Casimir inequalities for a spin-½ Heisenberg strip with five sites, one triangle and three squares per cell

Each cell n ∈ ℤ has spins aₙ, bₙ, cₙ, dₙ and fₙ of length ½ (ħ = 1), and

H = Σₙ [2 (aₙ·bₙ + aₙ·cₙ + bₙ·fₙ + fₙ·bₙ₊₁ + cₙ·dₙ) + aₙ·dₙ + cₙ·fₙ + fₙ·cₙ₊₁].

Bound the ground-state energy per cell, e, in exact rationals by adding angular momenta.

Bounds and percentage ranges are rounded outwards (lower ends down, upper ends up), but a fraction's decimal after ≈ is rounded to the nearest. The gap and percentages come from the printed bounds.

Averaged over n, let x = ⟨aₙ·bₙ⟩, y = ⟨aₙ·cₙ⟩, z = ⟨aₙ·dₙ⟩, u = ⟨bₙ·fₙ + fₙ·bₙ₊₁⟩/2, v = ⟨cₙ·dₙ⟩ and w = ⟨cₙ·fₙ + fₙ·cₙ₊₁⟩/2, so that e = 2x + 2y + z + 4u + 2v + 2w. A block here is two groups of spins, with one coupling inside each and one between them. The pairs in a group of total length A add up to [A(A + 1) − Σs(s + 1)]/2, and groups of lengths A ≥ B have a scalar product in [−B(A + 1), AB]. A block's lowest level, averaged over its images under the lattice's symmetries, is a linear inequality on the means, and a linear program combines these.

Single bonds give x ≥ −3/4, y ≥ −3/4, z ≥ −3/4, u ≥ −3/4, v ≥ −3/4 and w ≥ −3/4, so e ≥ −3/2 − 3/2 − 3/4 − 3 − 3/2 − 3/2 = −39/4 = −9.75.

Blocks of three spins:
- a₁·(b₁ + c₁) ≥ −½×(1 + 1), so x + y ≥ −1 (the last optimum had −3/2).
- b₂·(f₁ + a₂) ≥ −½×(1 + 1), so x + u ≥ −1 (was −3/2).
- (a₁ + c₁ + d₁)² ≥ 3/4 (spin ½ or more) puts its three pairs' sum at or above (3/4 − 3×3/4)/2, so y + z + v ≥ −3/4 (was −9/4).
- f₁·(b₁ + b₂) ≥ −½×(1 + 1), so u ≥ −1/2 (was −3/4).
- c₁·(d₁ + f₁) ≥ −½×(1 + 1), so v + w ≥ −1 (was −3/2).
- f₁·(c₁ + c₂) ≥ −½×(1 + 1), so w ≥ −1/2 (was −3/4).
Then e = (x + y) + (x + u) + (y + z + v) + 3u + (v + w) + w ≥ −1 − 1 − 3/4 − 3/2 − 1 − 1/2 = −23/4 = −5.75. An optimal point is x = −1/2, y = −1/2, z = 1/4, u = −1/2, v = −1/2, w = −1/2.

Blocks of four spins:
- b₂·(f₁ + a₂ + f₂) ≥ −½×(3/2 + 1), so x + 2u ≥ −5/4 (was −3/2).
- c₁·(a₁ + d₁ + f₁) ≥ −½×(3/2 + 1), so y + v + w ≥ −5/4 (was −3/2).
- c₂·(f₁ + a₂ + f₂) ≥ −½×(3/2 + 1), so y + 2w ≥ −5/4 (was −3/2).
- c₂·(f₁ + d₂ + f₂) ≥ −½×(3/2 + 1), so v + 2w ≥ −5/4 (was −3/2).
Then e = 2(x + 2u) + (y + z + v) + (2/3)(y + v + w) + (1/3)(y + 2w) + (1/3)(v + 2w) ≥ −5/2 − 3/4 − 5/6 − 5/12 − 5/12 = −59/12 ≈ −4.9167. An optimal point is x = −7/12, y = −5/12, z = 1/12, u = −1/3, v = −5/12, w = −5/12.

Blocks of five spins:
- c₂·(f₁ + a₂ + d₂ + f₂) ≥ −½×(2 + 1), so y + v + 2w ≥ −3/2 (was −5/3).
Then e = 2(x + 2u) + (y + z + v) + (y + v + 2w) ≥ −5/2 − 3/4 − 3/2 = −19/4 = −4.75. An optimal point is x = −3/4, y = −1/4, z = 1/4, u = −1/4, v = −3/4, w = −1/4. Such blocks of six gain nothing in x, y, z, u, v and w alone.

All two-group blocks of up to six among seven consecutive spins (ordered a₁, b₁, c₁, d₁, f₁, a₂, …), with 23 unknowns, stay at −19/4.

From above, take products of blocks in which two groups at full length are coupled to their least total spin. The projection theorem gives the moments, and a bond between blocks has their product. Periods of 1 and 2 cells were searched.
- Single spins, repeated every cell: point a₁, d₁, f₁ up and b₁, c₁ down. Then x = −1/4, y = −1/4, z = 1/4, u = −1/4, v = −1/4 and w = −1/4, so e ≤ −11/4 = −2.75.
- Pairs, repeated every cell: couple c₁ with d₁ to a singlet, so that ⟨c₁·d₁⟩ = −3/4; point a₁, f₁ up and b₁ down. Then x = −1/4, y = 0, z = 0, u = −1/4, v = −3/4 and w = 0, so e ≤ −3.
- Up to five spins, repeated every cell: couple a₁ + d₁ + f₁ (spin 3/2) with b₁ + c₁ (spin 1) to total spin ½, pointing up, so that, for example, ⟨a₁·b₁⟩ = −5/12, ⟨aᶻ₁⟩ = 5/18 and ⟨bᶻ₁⟩ = −1/6. Then x = −5/12, y = −5/12, z = 1/4, u = (−5/108 − 5/12)/2 = −25/108, v = −5/12 and w = (−5/12 − 5/108)/2 = −25/108, so e ≤ −131/36 ≈ −3.6389.

Numerically, locally translation-invariant density matrices on 11 spins certify e ≥ −4.404 (0.8 s for the best cluster tried), and a matrix-product state of bond dimension 32 certifies e ≤ −4.368 (0.5 s). The gap between the rational bounds −19/4 and −131/36 is 1.11, about 25% of |e| ≈ 4.368. By the numerical bounds, the rational lower bound's own error is 31 to 35% of that gap.

The matrix-product state has x = −0.4629, y = −0.3689, z = 0.2079, u = −0.3545, v = −0.5193 and w = −0.2280 (uncertified). Its excess over −19/4 is the sum of each inequality's slack times its multiplier:

inequality | slack | multiplier | product
x + 2u ≥ −5/4 | 0.0781 | 2 | 0.1562
y + z + v ≥ −3/4 | 0.0697 | 1 | 0.0697
y + v + 2w ≥ −3/2 | 0.1558 | 1 | 0.1558

These products, from the rounded means, add up to 0.3817.

With coupling J on the z and w bonds, e = 2x + 2y + Jz + 4u + 2v + 2Jw. Other blocks then matter too:
- c₁·(a₁ + d₁) ≥ −½×(1 + 1), so y + v ≥ −1.
- a₁·(b₁ + d₁) ≥ −½×(1 + 1), so x + z ≥ −1.
- f₁·(c₁ + b₂ + c₂) ≥ −½×(3/2 + 1), so u + 2w ≥ −5/4.

J | optimal x, y, z, u, v, w | e ≥
0 to 1 | −3/4, −1/4, 1/4, −1/4, −3/4, −1/4 | −9/2 − (1/4)J
1 to 4 | −3/4, −1/4, −1/4, −1/4, −1/4, −1/2 | −7/2 − (5/4)J
4 to 8 | −1/4, −1/4, −3/4, −1/4, 1/4, −1/2 | −3/2 − (7/4)J